Bounds on the magnetization curve of the spin-1/2 Heisenberg antiferromagnet on the bond-decorated fluorite net, J = (1, 1/3)

Spins 1/2 sit on the infinite fluorite net with an extra site on every bond. Its 3D cell has eleven sites (A, B1, B2, C1 to C8), and C7(0,0,−1) is C7 shifted by (0,0,−1) cells. Each cell's 16 bonds form two symmetry classes:
class 1, J₁ = 1: A–C1, A–C2, A–C3, A–C4, A–C5, A–C6, A–C7(0,0,−1), A–C8 (making eight-arm stars)
class 2, J₂ = 1/3: B1–C2, B1–C4(0,−1,0), B1–C7, B1–C8(−1,0,0), B2–C1(0,0,−1), B2–C3, B2–C5(1,0,0), B2–C6(0,1,0) (making four-arm stars)
H = Σ J Sᵢ·Sⱼ − h Σ Sᶻᵢ counts each bond once, with ħ = 1. Bound the ground-state energy per site e at every h ≥ 0, and the field h* at which all spins become polarized.

Decimal bounds and ranges are rounded outwards (lower ends down, upper ends up). Gaps and the trial energy's size come from the rounded bounds.

Let c₁, c₂ be the mean of ⟨S·S⟩ over each class, and m that of ⟨Sᶻ⟩, which by site letter is m = (1/11)m(A) + (2/11)m(B) + (8/11)m(C). Then e = (8/11)c₁ + (8/33)c₂ − hm. A piece with total spin T has Tᶻ ≤ T, so any rising line under its levels, plotted against T, is an operator inequality in Tᶻ. Averaged over the piece's symmetry copies, it holds for these means in any state. S₁, S₂, … are a piece's spins as listed, and a sum of spins shares its letter with its quantum number.

The bond A–C1 has levels −3/4, 1/4 at T = 0, 1, so c₁ ≥ max[−3/4, m(A) + m(C) − 3/4].
The bond B1–C2 likewise gives c₂ ≥ max[−3/4, m(B) + m(C) − 3/4].
(a) On the eight-arm star {A, C1, C2, C3, C4, C5, C6, C8, C7(0,0,−1)}, K = S₂+…+S₉ and T = S₁+K give S₁·K = (1/2)T(T+1) − (1/2)K(K+1) − 3/8. Its lowest level for each T is −1, −3/2, −2, −5/2, 2 at T = 1/2, 3/2, 5/2, 7/2, 9/2, and Tᶻ averages to m(A) + 8m(C). So
  8c₁ ≥ max[−5/2, (9/2)m(A) + 36m(C) − 73/4].
(b) On the four-arm star {B1, C2, C7, C4(0,−1,0), C8(−1,0,0)}, K = S₂+S₃+S₄+S₅ and T = S₁+K give S₁·K = (1/2)T(T+1) − (1/2)K(K+1) − 3/8. Its lowest level for each T is −1, −3/2, 1 at T = 1/2, 3/2, 5/2, and Tᶻ averages to m(B) + 4m(C). So
  4c₂ ≥ max[−3/2, (5/2)m(B) + 10m(C) − 21/4].

Minimizing e under these, with c₁ ≤ 1/4, c₂ ≤ 1/4, |m(A)| ≤ 1/2, |m(B)| ≤ 1/2 and |m(C)| ≤ 1/2, gives a broken line:
h | optimal c₁, c₂ | optimal m(A), m(B), m(C) | e ≥
0 to 8/9 | −5/16, −3/8 | 1/16, 0, 3/8 | −7/22 − (49/176)h
8/9 to 4/3 | −5/16, −1/16 | 0, 1/4, 7/16 | −8/33 − (4/11)h
4/3 to 14/3 | −5/16, 3/16 | 0, 1/2, 7/16 | −2/11 − (9/22)h
above 14/3 | 1/4, 1/4 | 1/2, 1/2, 1/2 | 8/33 − (1/2)h
As e is concave in h, and its slope is at least −1/2, only the corners need proof, each by a positive combination of the inequalities:
  h = 0: e = (8/11)c₁ + (8/33)c₂ ≥ −5/22 − 1/11 = −7/22
  h = 8/9: e = (8/99)(c₁ − m(A) − m(C)) + (8/297)(c₂ − m(B) − m(C)) + (64/99)c₁ + (8/297)(8c₂ − 5m(B) − 20m(C)) ≥ −2/33 − 2/99 − 20/99 − 28/99 = −56/99
  h = 4/3: e = (8/231)(c₁ − m(A) − m(C)) + (8/33)(c₂ − m(B) − m(C)) + (160/297)c₁ + (20/2079)(16c₁ − 9m(A) − 72m(C)) ≥ −2/77 − 2/11 − 50/297 − 730/2079 = −8/11
  h = 14/3: e = (20/33)(−m(B)) + (8/231)(c₁ − m(A) − m(C)) + (8/33)(c₂ − m(B) − m(C)) + (10/231)(16c₁ − 9m(A) − 72m(C)) ≥ −10/33 − 2/77 − 2/11 − 365/231 = −23/11

Trial states give upper bounds. In the cone state the spins have azimuth 0° at A, 0° at B1, 0° at B2, 180° at C1, 180° at C2, 180° at C3, 180° at C4, 180° at C5, 180° at C6, 180° at C7, 180° at C8 in every cell, and one polar angle θ. So e ≤ −(8/33) sin²θ + (8/33) cos²θ − (1/2)h cos θ, which is least at cos θ = (33/64)h, up to 1.
State 1 has A and B1 down and the rest up: c₁ = −1/4, c₂ = 0 and m = 7/22, so e ≤ −2/11 − (7/22)h.
State 2 has A down and the rest up: c₁ = −1/4, c₂ = 1/4 and m = 9/22, so e ≤ −4/33 − (9/22)h.
State 3 has all spins up: c₁ = 1/4, c₂ = 1/4 and m = 1/2, so e ≤ 8/33 − (1/2)h.

The pieces are added one at a time below. Gaps are relative to 0.242, the size of the trial energy at h = 0. The last column is what the inequalities allow once e is at most the trial energy, before that is rounded.
h | e ≥ from bonds | with (a) | with (b) | e ≤ | gap | m over its saturated value
0 | −0.728 | −0.410 | −0.319 | −0.242 (cone) | 32% | ≤ 0.73
1 | −0.955 | −0.648 | −0.607 | −0.530 (state 2) | 32% | 0.42 to 0.86
2 | −1.304 | −1.000 | −1.000 | −0.939 (state 2) | 25% | 0.67 to 0.87
3 | −1.713 | −1.410 | −1.410 | −1.348 (state 2) | 26% | 0.74 to 0.90
4 | −2.122 | −1.819 | −1.819 | −1.757 (state 3) | 26% | 0.77 to 1.00

Above h = 14/3 the lower bound equals the polarized state's energy, so h* ≤ 14/3. The cone is lower than that state up to h = 64/33. Small tilts εu, with u = 8, 0, 0, −1, −1, −1, −1, −1, −1, −1, −1 on A, B1, B2, C1, C2, C3, C4, C5, C6, C7, C8, do better. As Σ(uᵢ − uⱼ)² is 648 and 8 by class, they change a cell's energy by ε²/2 times hΣSᵢuᵢ² − ΣJSᵢSⱼ(uᵢ − uⱼ)² = 36h − 488/3, which is negative for h < 122/27. So 4.518 ≤ h* ≤ 4.667.